Building Bazley's bound for ¹A₁, ³A₁ and ³B₂ in BH₂⁵⁺ (equilateral triangle, R = 2 bohr)

Two electrons move in the continuum around fixed nuclei: B, H(1) and H(2) form an equilateral triangle of side R, where R = 2. In atomic units Ĥ = h₁ + h₂ + 1/r₁₂, with h = −∇²/2 − 5/r_B − 1/r_H(1) − 1/r_H(2). Energies omit the nuclear repulsion, 1/2 + 2·5/2 = 5.5. The point group is C2v, with B at (0, 0, 0.49), H(1) at (0, 1.00, −1.24) and H(2) at (0, −1.00, −1.24). In each of the sectors ¹A₁ (totally symmetric), ³A₁ and ³B₂ (transforming like y), the levels are E₀ ≤ E₁ ≤ …, with each multiplet counted once. Which configurations carry the lower bound on E₀?

Bounds are rounded outwards (lower ones down, upper ones up). Gaps and percentages come from the printed numbers.

The states of h below −1.85 are counted by the eigenvalues above 1 of its Birman–Schwinger kernel. Expanding that in 1518 Sturmians, with a bound on the rest, shows that eigenvalue number 15 is at most 0.96, so there are only 14: 7×a₁ + 3×b₂ + 3×b₁ + a₂. Gaussian orbitals |i⟩ approximate those, and 7×a₁ + 4×b₂ + 3×b₁ + a₂ more, marked °, allow for correlation. Bounds on their residuals prove h ≥ Σ eᵢ|i⟩⟨i| − 1.85(1 − P), where P projects on all 29. These are the main ones used below, with their radius about the centre of charge, their mean inverse distance from each kind of centre (which shows where they sit) and their e:

orbital | √⟨r²⟩ | ⟨1/r_B⟩ | ⟨1/r_H(1)⟩ | e
1a₁ | 0.602 | 5.00 | 0.50 | −13.502
2a₁ | 1.06 | 1.15 | 0.73 | −4.486
1b₂ | 1.17 | 1.23 | 0.54 | −4.145
3a₁ | 1.5 | 1.28 | 0.40 | −3.910
4a₁ | 1.8 | 0.75 | 0.88 | −2.946
2b₂ | 1.8 | 0.63 | 0.91 | −2.847
5a₁ | 2.0 | 0.60 | 0.51 | −2.299
6a₁ | 2.2 | 0.59 | 0.44 | −2.203
3b₂ | 2.5 | 0.59 | 0.37 | −2.078
7a₁ | 2.9 | 0.60 | 0.28 | −1.941
8a₁° | 1.9 | 0.87 | 0.80 | −1.456
4b₂° | 1.4 | 1.08 | 1.01 | −1.336
5b₂° | 2.0 | 0.73 | 0.96 | −1.189
9a₁° | 1.6 | 1.00 | 0.94 | −0.801
10a₁° | 1.9 | 1.14 | 0.62 | −0.696
6b₂° | 1.8 | 1.12 | 0.58 | −0.566
11a₁° | 1.6 | 1.33 | 0.53 | −0.422
13a₁° | 0.78 | 3.84 | 0.53 | 5.369
7b₂° | 0.82 | 3.53 | 0.50 | 5.956
14a₁° | 0.80 | 7.88 | 0.49 | 9.543

Without repulsion a configuration has its bare energy, the sum of its e. A state with an electron outside P is only known to lie above −13.502 − 1.85 = −15.352, a ceiling on every bound from these orbitals. Bazley's projection restores part of the repulsion: by Cauchy–Schwarz, 1/r₁₂ is at least the operator that is (Q r₁₂ Q)⁻¹ on a set Q of configurations and 0 elsewhere, so that replacement lowers every level. A bound is set either by an eigenvalue of the matrix inside Q or by something left outside. Q starts from the lowest configuration. Each later step adds the lowest one outside if that holds the bound down, and otherwise the one that gains most at that step. The first few give a certificate: with their bare energies D on a diagonal and a rounded matrix M ≥ Q r₁₂ Q, completing squares in D + M⁻¹ − x leaves as many negative ones as there are eigenvalues below x. That is done with the exact M⁻¹ and shown rounded, without terms under 0.0005, and rounding M and x can leave it a little below the table's row for the same configurations. The conclusions use each table's last row, and not these short certificates.

¹A₁ has 14·15/2 (a₁⊗a₁) + 7·8/2 (b₂⊗b₂) + 6·7/2 (b₁⊗b₁) + 2·3/2 (a₂⊗a₂) = 157 configurations. From above, 128 correlated Gaussians give −24.0328, which leaves 2.9712 to recover from bare (1a₁)².

added to Q | its bare energy | bound set by | E₀ ≥ | recovered
(1a₁)² | −13.502 − 13.502 = −27.004 | Q's matrix | −24.719 | 76.9%
1a₁ 14a₁° | −13.502 + 9.543 = −3.959 | Q's matrix | −24.664 | 78.8%
1a₁ 3a₁ | −13.502 − 3.910 = −17.412 | Q's matrix | −24.612 | 80.5%
1a₁ 2a₁ | −13.502 − 4.486 = −17.988 | Q's matrix | −24.587 | 81.3%
1a₁ 10a₁° | −13.502 − 0.696 = −14.198 | Q's matrix | −24.562 | 82.2%
1a₁ 7a₁ | −13.502 − 1.941 = −15.443 | Q's matrix | −24.534 | 83.1%
1a₁ 11a₁° | −13.502 − 0.422 = −13.924 | Q's matrix | −24.513 | 83.8%
all 157 |  | Q's matrix | −24.230 | 93.4%

For the first three, with x = −24.622:

rows of M | rows of M⁻¹, to four decimals | diagonal of D + M⁻¹ − x
0.439  −0.075  −0.096 | 2.3966  0.3937  0.2354 | 0.0146
−0.075  0.505  −0.081 | 0.3937  2.0683  0.1845 | 22.7313
−0.096  −0.081  1.113 | 0.2354  0.1845  0.9322 | 8.1422

The quadratic form is about 22.731(v₂ + 0.017v₁ + 0.008v₃)² + 8.141(v₃ + 0.029v₁)² + 0.0012v₁². Outside Q nothing is below 1a₁ 2a₁ at −17.988, so E₀ ≥ −24.622, against the table's −24.612.

³A₁ has 14·13/2 (a₁⊗a₁) + 7·6/2 (b₂⊗b₂) + 6·5/2 (b₁⊗b₁) + 2·1/2 (a₂⊗a₂) = 128 configurations. From above, 256 correlated Gaussians give −17.0866, which leaves 0.9014 to recover from bare 1a₁ 2a₁.

added to Q | its bare energy | bound set by | E₀ ≥ | recovered
1a₁ 2a₁ | −13.502 − 4.486 = −17.988 | 1a₁ 3a₁ | −17.412 | 63.9%
1a₁ 3a₁ | −13.502 − 3.910 = −17.412 | Q's matrix | −17.183 | 89.3%
1a₁ 4a₁ | −13.502 − 2.946 = −16.448 | Q's matrix | −17.154 | 92.5%
1a₁ 8a₁° | −13.502 − 1.456 = −14.958 | Q's matrix | −17.144 | 93.6%
1a₁ 6a₁ | −13.502 − 2.203 = −15.705 | Q's matrix | −17.137 | 94.4%
1a₁ 9a₁° | −13.502 − 0.801 = −14.303 | Q's matrix | −17.132 | 95.0%
1a₁ 13a₁° | −13.502 + 5.369 = −8.133 | Q's matrix | −17.127 | 95.5%
all 128 |  | Q's matrix | −17.094 | 99.2%

For the first three, with x = −17.155:

rows of M | rows of M⁻¹, to four decimals | diagonal of D + M⁻¹ − x
1.240  −0.081  −0.386 | 0.8641  0.0657  0.1714 | 0.0311
−0.081  1.148  −0.032 | 0.0657  0.8765  0.0273 | 0.6195
−0.386  −0.032  1.958 | 0.1714  0.0273  0.5450 | 1.2520

The quadratic form is about 1.252(v₃ + 0.137v₁ + 0.022v₂)² + 0.619(v₂ + 0.100v₁)² + 0.0014v₁². Outside Q nothing is below 1a₁ 5a₁ at −15.801, so E₀ ≥ −17.155, against the table's −17.154.

³B₂ has 14·7 (a₁⊗b₂) + 6·2 (b₁⊗a₂) = 110 configurations. From above, 128 correlated Gaussians give −16.6204, which leaves 1.0266 to recover from bare 1a₁ 1b₂.

added to Q | its bare energy | bound set by | E₀ ≥ | recovered
1a₁ 1b₂ | −13.502 − 4.145 = −17.647 | Q's matrix | −16.737 | 88.6%
1a₁ 3b₂ | −13.502 − 2.078 = −15.580 | Q's matrix | −16.717 | 90.6%
1a₁ 6b₂° | −13.502 − 0.566 = −14.068 | Q's matrix | −16.705 | 91.8%
1a₁ 2b₂ | −13.502 − 2.847 = −16.349 | Q's matrix | −16.694 | 92.8%
1a₁ 5b₂° | −13.502 − 1.189 = −14.691 | Q's matrix | −16.683 | 93.9%
1a₁ 7b₂° | −13.502 + 5.956 = −7.546 | Q's matrix | −16.676 | 94.6%
1a₁ 4b₂° | −13.502 − 1.336 = −14.838 | Q's matrix | −16.672 | 95.0%
all 110 |  | Q's matrix | −16.630 | 99.1%

For the first three, with x = −16.706:

rows of M | rows of M⁻¹, to four decimals | diagonal of D + M⁻¹ − x
1.099  −0.269  −0.109 | 0.9580  0.1458  0.1248 | 0.0170
−0.269  2.230  −0.541 | 0.1458  0.5146  0.2003 | 1.6406
−0.109  −0.541  1.469 | 0.1248  0.2003  0.7638 | 3.4018

The quadratic form is about 3.402(v₃ + 0.037v₁ + 0.059v₂)² + 1.629(v₂ + 0.085v₁)² + 0.0006v₁². Outside Q nothing is below 1a₁ 2b₂ at −16.349, so E₀ ≥ −16.706, against the table's −16.705.

Taking out of the full Q every configuration with an orbital of one symmetry lowers the bounds by:

orbitals | ¹A₁ | ³A₁ | ³B₂
a₁ | 2.774 (to bare (1a₁)²) | 0.894 (to bare 1a₁ 2a₁) | 1.017 (to bare 1a₁ 1b₂)
b₂ | 0.047 | 0.005 | 1.017 (to bare 1a₁ 1b₂)
b₁ | 0.047 | 0.004 | 0.005
a₂ | under 0.001 | under 0.001 | 0.005

The full bounds took 14 s. In the vector that attains each (uncertified), the slack comes from the projected repulsion and from replacing h by e. Those two parts reach from the unrounded bound up to that vector's own true energy, and so need not add up to the gap to the Gaussians' upper bound. That gap is also given relative to the ionization energy (the ion's ground energy, from a separate trial function, less this level's upper bound: −13.501 + 24.032 = 10.531 for ¹A₁, −13.501 + 17.086 = 3.585 for ³A₁, −13.501 + 16.620 = 3.119 for ³B₂).

sector | leading weights | true − projected repulsion | ⟨h₁ + h₂⟩ − bare | gap
¹A₁ | (1a₁)² 0.992, 1a₁ 3a₁ 0.0022, 1a₁ 2a₁ 0.0017 | 2.8796 − 2.6774 = 0.2022 | 0.0086 | 0.1972 (1.9%)
³A₁ | 1a₁ 2a₁ 0.953, 1a₁ 4a₁ 0.030, 1a₁ 3a₁ 0.010 | 0.8280 − 0.8241 = 0.0039 | 0.0058 | 0.0074 (0.21%)
³B₂ | 1a₁ 1b₂ 0.947, 1a₁ 2b₂ 0.036, 1a₁ 3b₂ 0.011 | 0.9349 − 0.9284 = 0.0065 | 0.0066 | 0.0096 (0.31%)